The saturation field of the Hubbard model on a two-dimensional net with hexagons, 8-rings and four sites per cell

Spin-½ electrons move on an infinite two-dimensional lattice with sites A, B, C and D in each cell. Each cell's bonds, with the far end's cell offset in brackets, are of four types:
  α: A–C, C–D(1,0)
  β: B–C
  γ: B–D, B–A(1,0)
  δ: C–C(1,1)
Coordination numbers are 2 for A and D, 3 for B, and 5 for C.

  H = −Σ_bonds t T_ij + Σ_sites U d_i,

with T_ij = Σ_σ (c†_iσ c_jσ + h.c.), n_i = n_i↑ + n_i↓ and d_i = n_i↑ n_i↓. Here t = 1 and U = 16. There is n = 1 electron per site. A field adds −ω times the total Sᶻ. What is the least ω = ω_c at which the state with all spins up is a ground state?

Bounds are rounded outwards (lower ones down, upper ones up), and Lanczos's values of Δ up. Percentages come from the printed bounds.

A lower bound on ω_c. The polarized state cannot hop, and is an eigenstate of H with energy 0 per site. If one flipped spin changes H by Δ, a dilute gas of them wins for ω < −Δ. Apply −S⁻_A − S⁻_B + 4 S⁻_C + S⁻_D, summed over the cells R with phase exp(ik·R) at k = (π, 0). Lanczos's recursion from this state has the diagonal elements 0, 16, 22572/1415, ≈15.047, ≈8.3833 and squared couplings 294/19, 11320/931, ≈12.092, ≈25.930. Numbers marked ≈ are rounded from exact fractions, which the later steps use. Two vectors give Δ = 8 − √(64 + 294/19) ≤ −0.9148, and further ones −0.9531, −0.9550 and −0.9554.
A larger basis has every configuration, up to translation, that H reaches in a few steps from a flip within one site. With 112 of them, the lowest Δ is about −0.499 at k = (0, 0), −0.701 at (0, π/2), −0.923 at (0, π), −0.619 at (2π/3, −2π/3), −0.957 at (π, 0), −0.773 at (π, π/2) and −0.648 at (π, π). At k = (π, 0) the proved bounds are:
steps | configurations | ω_c is at least
1 | 16 | 0.9172
2 | 46 | 0.9554
3 | 112 | 0.9571
Going on to 748 configurations adds nothing at this precision.
The flip can also fall apart. A hole at k = (π, 0) changes H by at most −3.4494, and a distant down electron at k = (0, 0) by at most 12.5506, which together prove nothing.

An upper bound. Spread the terms of one cell of H − ωSᶻ − μ Σ n_i over equivalent places in a cluster operator h, or in several (I, II, …). The whole is then a positive sum of symmetric copies of these, so if all spins up is lowest in each, it is an exact ground state. The table has the least ω for which this was proved, with each type of term's total shared equally and with the shares optimized. In equal sharing, each of several clusters counts once for every symmetric copy that it has per cell. The equivalent sites are A ~ D. Sites are named by position, so B10 is site B of cell (1,0).
row | sites | bonds | equal weights | optimized | excess over 0.9571 | seconds
(a) | B00 C00; A00 C00; B00 D00; C00 C11 | 1β; 1α; 1γ; 1δ | 4.807 | 2.296 | 140% | 0.2
(b) | A00 B00 C00; B00 C00 D00; B00 C00 C11 | 1α 1β; 1β 1γ; 1β 1δ | 3.443 | 1.858 | 94% | 0.6
(c) | B00 A10 C10; B00 C00 C11 | 1α 1γ; 1β 1δ | 2.630 | 1.739 | 82% | 0.3
(d) | A00 B00 C00 D00; B00 C00 B11 C11 | 1α 1β 1γ; 2β 1δ | 3.441 | 1.821 | 90% | 0.3
(e) | B00 C00 A10 C10; B00 A10 C10 C21 | 1α 1β 1γ; 1α 1γ 1δ | 3.796 | 1.644 | 72% | 0.5
(f) | A00 B00 C00 D00 C11 | 1α 1β 1γ 1δ | 2.462 | 1.600 | 67% | 0.3
(g) | B00 C00 A10 C10 C11 | 1α 1β 1γ 1δ | 2.322 | 1.648 | 72% | 0.3
(h) | A00 B00 C00 D00 A10 C11 | 1α 1β 2γ 1δ | 3.128 | 1.531 | 60% | 0.9
(i) | B00 C00 D00 A10 C10 C11 | 1α 1β 2γ 1δ | 2.631 | 1.642 | 72% | 1
(j) | B00 C00 A10 B10 C10 D10 C11 | 2α 2β 2γ 1δ | 2.464 | 1.482 | 55% | 5
(k) | C00 B01 A11 B11 C11 D21 C22 | 2α 1β 1γ 2δ | 2.716 | 1.151 | 20% | 3

Row (a), with sites numbered from 1 as listed, has bonds β 12 in I, α 12 in II, γ 12 in III and δ 12 in IV. At ω = 2.31 and μ = 7.999, take
  h on I = −T_12 + 12.914 d_1 − 0.165 d_2 − 6.458 n_1 + 0.082 n_2 − 0.77 Sᶻ_1 − 0.46 Sᶻ_2.
  h on II = −2 T_12 + 21.49 d_1 − 0.242 d_2 − 10.745 n_1 + 0.121 n_2 − 2.31 Sᶻ_1 − 0.921 Sᶻ_2.
  h on III = −2 T_12 + 10.51 d_2 + 3.086 d_1 − 5.253 n_2 − 1.541 n_1 − 2.31 Sᶻ_2 − 1.54 Sᶻ_1.
  h on IV = −T_12 + 16.407(d_1 + d_2)/2 − 8.202(n_1 + n_2)/2 − 0.929(Sᶻ_1 + Sᶻ_2)/2.
All spins up has −6.991, −12.2395, −8.719 and −8.6665. With Sᶻ lower by ½, 1, 3/2, … the lowest levels exceed that by about 0.0008, 0.003, 0.76, 1.23 on I; 0.003, 0.008, 2.27, 3.23 on II; 1.50, 0.01, 3.68, 3.85 on III; 3.33, 0.003, 3.80, 0.93 on IV. So ω_c ≤ 2.31. The table's 2.296 has a separate certificate, not shown, with less rounded coefficients.

Row (c) has bonds α 23, γ 12 in I and β 12, δ 23 in II. At ω = 1.74 and μ = 8, take
  h on I = −2 T_23 − 2 T_12 + 32 d_2 + 6.559 d_1 − 0.112 d_3 − 16 n_2 − 3.279 n_1 + 0.056 n_3 − 3.48 Sᶻ_2 − 0.912 Sᶻ_1 − 0.593 Sᶻ_3.
  h on II = −T_12 − T_23 + 9.441 d_1 + 16.35 d_2 − 0.238 d_3 − 4.721 n_1 − 8.175 n_2 + 0.119 n_3 − 0.828 Sᶻ_1 − 0.668 Sᶻ_2 − 0.479 Sᶻ_3.
All spins up has −21.7155 and −13.7645. The levels exceed that by about 0.0005, 0.0009, 0.45, 0.54, 4.34, 4.99 on I; 0.0002, 0.0005, 0.42, 0.72, 1.49, 1.98 on II. So ω_c ≤ 1.74. The table's 1.739 has a separate certificate.

Row (f) has bonds α 13, β 23, γ 24, δ 35. At ω = 1.6 and μ = 8, take
  h = −2 T_13 − T_23 − 2 T_24 − T_35 + 26.913 d_1 + 5.087 d_4 + 16 d_2 + 16.242 d_3 − 0.242 d_5 − 13.456 n_1 − 2.544 n_4 − 8 n_2 − 8.121 n_3 + 0.121 n_5 − 1.6 Sᶻ_1 − 1.6 Sᶻ_4 − 1.6 Sᶻ_2 − 1.116 Sᶻ_3 − 0.484 Sᶻ_5.
All spins up has −35.2. The levels exceed that by about 0.00004, 0.0003, 0.16, 0.24, 0.75, 1.16, 2.88, 3.38, 5.91, 6.40. So ω_c ≤ 1.6.

Row (h) has bonds α 13, β 23, γ 24 25, δ 36. At ω = 1.54 and μ = 8, take
  h = −2 T_13 − T_23 − 2(T_24 + T_25)/2 − T_36 + 29.338 d_1 + 2.662(d_4 + d_5)/2 + 16 d_2 + 16.242 d_3 − 0.242 d_6 − 14.669 n_1 − 1.331(n_4 + n_5)/2 − 8 n_2 − 8.121 n_3 + 0.121 n_6 − 1.996 Sᶻ_1 − 1.084(Sᶻ_4 + Sᶻ_5)/2 − 1.54 Sᶻ_2 − 1.05 Sᶻ_3 − 0.49 Sᶻ_6.
All spins up has −35.08. The levels exceed that by about 0.003, 0.005, 0.14, 0.18, 0.54, 0.57, 1.05, 1.51, 3.21, 3.66, 5.66, 6.16. So ω_c ≤ 1.54. The table's 1.531 has a separate certificate.

Row (k) is best, and equal weights reach only 2.322. Result: 0.9571 ≤ ω_c ≤ 1.151. So no larger complex can lie more than 0.1939 per flip below the best of the trial states. The upper bound comes from row (k), by a separate certificate that is not shown.